Frustrated array of π junctions at offset charge 1/2 on the zigzag chain: moment bootstrap

On the infinite zigzag chain (short bonds join i to i + 1, and long bonds i to i + 2), each site has a phase θ and an integer charge n = −i∂/∂θ. A site has 2 short bonds and 2 long bonds. With ν = n − 1/2 and θ_ij = θ_i − θ_j,
H = ½ Σ ν_i² + (2/3) Σ_short cos θ_ij + (1/6) Σ_long cos θ_ij.
Bound the ground-state energy per site, e.

Bounds and proved ranges are rounded outwards (lower ends down, upper ends up). Gaps come from the rounded bounds.

A first lower bound is an uncertainty relation. Let C + iS = −(2/3) Σ_short exp i(θ − θ_j) − (1/6) Σ_long exp i(θ − θ_j) around a site, so that C² + S² ≤ 25/9. For A = ν − i(1/2)S, A†A ≥ 0 reads ν² ≥ ½C − ¼S². A site's energy is at least ½ν² − ½C ≥ (1/8)C² − ¼C − 25/72, so e ≥ −17/36. Using instead ν² ≥ 1/4 and C ≤ 5/3 gives −17/24.

Trial states give the upper bounds −0.0653 from a mean-field product with ⟨n⟩ = 0.50 and |⟨exp iθ⟩| = 0.70; −0.1069 from a product of clusters of 4 sites; −0.1101, −0.1229, −0.1241 and −0.1242 from matrix-product states of bond dimension 2, 4, 8 and 12.

The bootstrap works with the moments of a large periodic lattice's ground state, which stays a ground state when averaged over the space group, complex conjugation, the global phase and (θ, ν) → (−θ, −ν). Let 1 be a neighbour of site 0 across a short bond and 2 be a neighbour across a long bond, with a prime for another such neighbour, and average over the choices. Products are Weyl-ordered. Then
e = ½⟨ν²⟩ + (2/3)⟨cos(θ₀ − θ₁)⟩ + (1/6)⟨cos(θ₀ − θ₂)⟩.
Minimizing this under constraints that the ground state obeys gives a lower bound. For any operators O, the matrix ⟨O†O′⟩ is positive (positivity), and ⟨[H, O]⟩ = 0 (stationarity). As no O can lower the energy, the matrix G(O, O′) = ½⟨O†[H, O′] + O′†[H, O]⟩ is positive too (stability). For example,
⟨[H, ν₀ exp i(θ₀ − θ₁)]⟩ = 1/3 + (1/3)⟨cos(θ₁ − θ₁′)⟩ + (1/6)⟨cos(θ₁ − θ₂)⟩ − ⟨ν₀ν₁ cos(θ₀ − θ₁)⟩ + ⟨ν₀² cos(θ₀ − θ₁)⟩ − (1/3)⟨cos(2θ₀ − 2θ₁)⟩ − (1/3)⟨cos(2θ₀ − θ₁ − θ₁′)⟩ − (1/6)⟨cos(2θ₀ − θ₁ − θ₂)⟩ = 0
⟨[H, ν₀ exp i(θ₀ − θ₂)]⟩ = 1/12 + (2/3)⟨cos(θ₁ − θ₂)⟩ + (1/12)⟨cos(θ₂ − θ₂′)⟩ − ⟨ν₀ν₂ cos(θ₀ − θ₂)⟩ + ⟨ν₀² cos(θ₀ − θ₂)⟩ − (1/12)⟨cos(2θ₀ − 2θ₂)⟩ − (2/3)⟨cos(2θ₀ − θ₁ − θ₂)⟩ − (1/12)⟨cos(2θ₀ − θ₂ − θ₂′)⟩ = 0
G(ν, ν) = −(2/3)⟨cos(θ₀ − θ₁)⟩ − (1/6)⟨cos(θ₀ − θ₂)⟩
G(exp(iθ), exp(iθ)) = 1/2
G(ν exp(iθ), ν exp(iθ)) = 1/8 + (3/2)⟨ν²⟩ − (2/3)⟨cos(θ₀ − θ₁)⟩ − (1/6)⟨cos(θ₀ − θ₂)⟩
G(exp(iθ), ν exp(iθ)) = 1/4 + ⟨ν²⟩

The first rung is positivity for the operators 1, ν₀, and ν_j and exp ±iθ_0j for the 4 neighbours j of site 0. Later rungs add stationarity and stability, which grow with the moments in use, and these groups of operators (not counting any that the first rung has):
phases (29 operators): exp iθ within seven steps
far (42 operators): ν and exp iθ_ij on bonds with an end within two steps
two-step (20 operators): exp iθ_ik for two-step paths ijk that contain site 0
doubles (44 operators): exp 2iθ_ij on bonds at site 0, and exp ±i(θ_ji + θ_jk) for paths ijk that contain site 0
kicks (26 operators): exp iθ_i times 1, ν_i, ν_j or exp iθ_ij on the same bonds
currents (16 operators): ν_i exp ±iθ_ij there
integers: ⟨O†N(N − 1)O′⟩ is positive for phase factors O, as N = n₀ or n₀ + n_j is a whole number
Each dual certificate is checked in interval arithmetic. Its residual is controlled by a priori bounds from ⟨ν²⟩ ≤ 2.0, which holds because e is at most the energy of n = 0.

Each row keeps the earlier constraints. Where there was a choice, the first column shows the gap that each candidate would leave, and the best was taken. Gaps to −0.1242 are relative to the best trial state's gain over the state n = 0, which is 1/8 + 0.1242 = 0.2492.
gap if added | added | moments | largest matrix | e ≥ | gap | seconds (other candidates excluded)
– | first rung | 15 | 14 | −0.2167 | 37% | 0.02
phases 37%, far 36%, two-step 35%, doubles 21%, kicks 24%, currents 24%, integers 34%, stationarity 37%, stability 37% | doubles | 166 | 58 | −0.1762 | 21% | 0.08
phases 21%, far 19%, two-step 19%, kicks 21%, currents 16%, integers 20%, stationarity 21%, stability 21% | currents | 206 | 74 | −0.1644 | 16% | 0.1
phases 16%, far 15%, two-step 15%, kicks 16%, integers 10%, stationarity 16%, stability 16% | integers | 249 | 74 | −0.1491 | 10% | 0.1
phases 9.6%, far 7.1%, two-step 7.1%, kicks 9.6%, stationarity 9.6%, stability 9.7% | two-step | 486 | 94 | −0.1418 | 7.1% | 0.2
phases 7.1%, far 7.0%, kicks 7.1%, stationarity 6.2%, stability 6.6% | stationarity | 486 | 94 | −0.1397 | 6.2% | 0.4
phases 6.2%, far 6.0%, kicks 6.2%, stability 5.9% | stability | 642 | 94 | −0.1390 | 5.9% | 1
phases 5.9%, far 5.8%, kicks 5.9% | far | 956 | 130 | −0.1386 | 5.8% | 3
phases 5.8%, kicks 5.8% | phases | 976 | 130 | −0.1386 | 5.8% | 3
– | kicks | 1246 | 130 | −0.1386 | 5.8% | 6
The last rung has 132 stationarity equations. Its gap is 14% without integers, 11% without currents, 7.7% without doubles, 6.4% without stationarity, 6.0% without stability, 5.9% without two-step, 5.9% without far and still 5.8% without phases or without kicks.

Some optimal moments of the first and last rungs follow. They are uncertified, and quantities at an optimum use their unrounded values. Extremizing a moment on the last rung, with the energy held below the best trial state's, proves a range for it. A dash marks a first-rung moment that isn't in e, or a range that wasn't calculated.
moment | first rung | last rung | proved range
⟨ν²⟩ | 0.162 | 0.333 | 0.300 to 0.388
⟨cos(θ₀ − θ₁)⟩ | −0.40 | −0.55 | −0.59 to −0.41
⟨cos(θ₀ − θ₂)⟩ | −0.19 | 0.37 | −0.04 to 0.48
⟨ν₀ν₁⟩ | – | −0.150 | –
⟨cos(2θ₀ − 2θ₁)⟩ | – | 0.090 | –
At the last optimum, G(exp(iθ), ν exp(iθ))² ≤ G(exp(iθ), exp(iθ)) G(ν exp(iθ), ν exp(iθ)) reads 0.583² ≤ 0.500 × 0.929. In all, −0.1386 ≤ e ≤ −0.1242. Fitted to the last rung's moments, the operator A ≈ ν₀ + 0.56i Σ_short sin θ_0j − 0.031i Σ_long sin θ_0j + 0.11i Σ_short sin 2θ_0j + 0.019i Σ_long sin 2θ_0j has ⟨A†A⟩ = 0.033 before rounding, against 0.33 for its first term alone, so its square is a nearly tight constraint.

With doubles, currents, integers, two-step and stationarity added, at other Josephson couplings:
factor | e ≥ | trial state's e | ⟨ν²⟩
1/4 | 0.0684 | 0.0741 | 0.249 to 0.275
1/2 | 0.0049 | 0.0142 | 0.252 to 0.311
2 | −0.474 | −0.457 | 0.42 to 0.55
4 | −1.229 | −1.209 | 0.67 to 0.80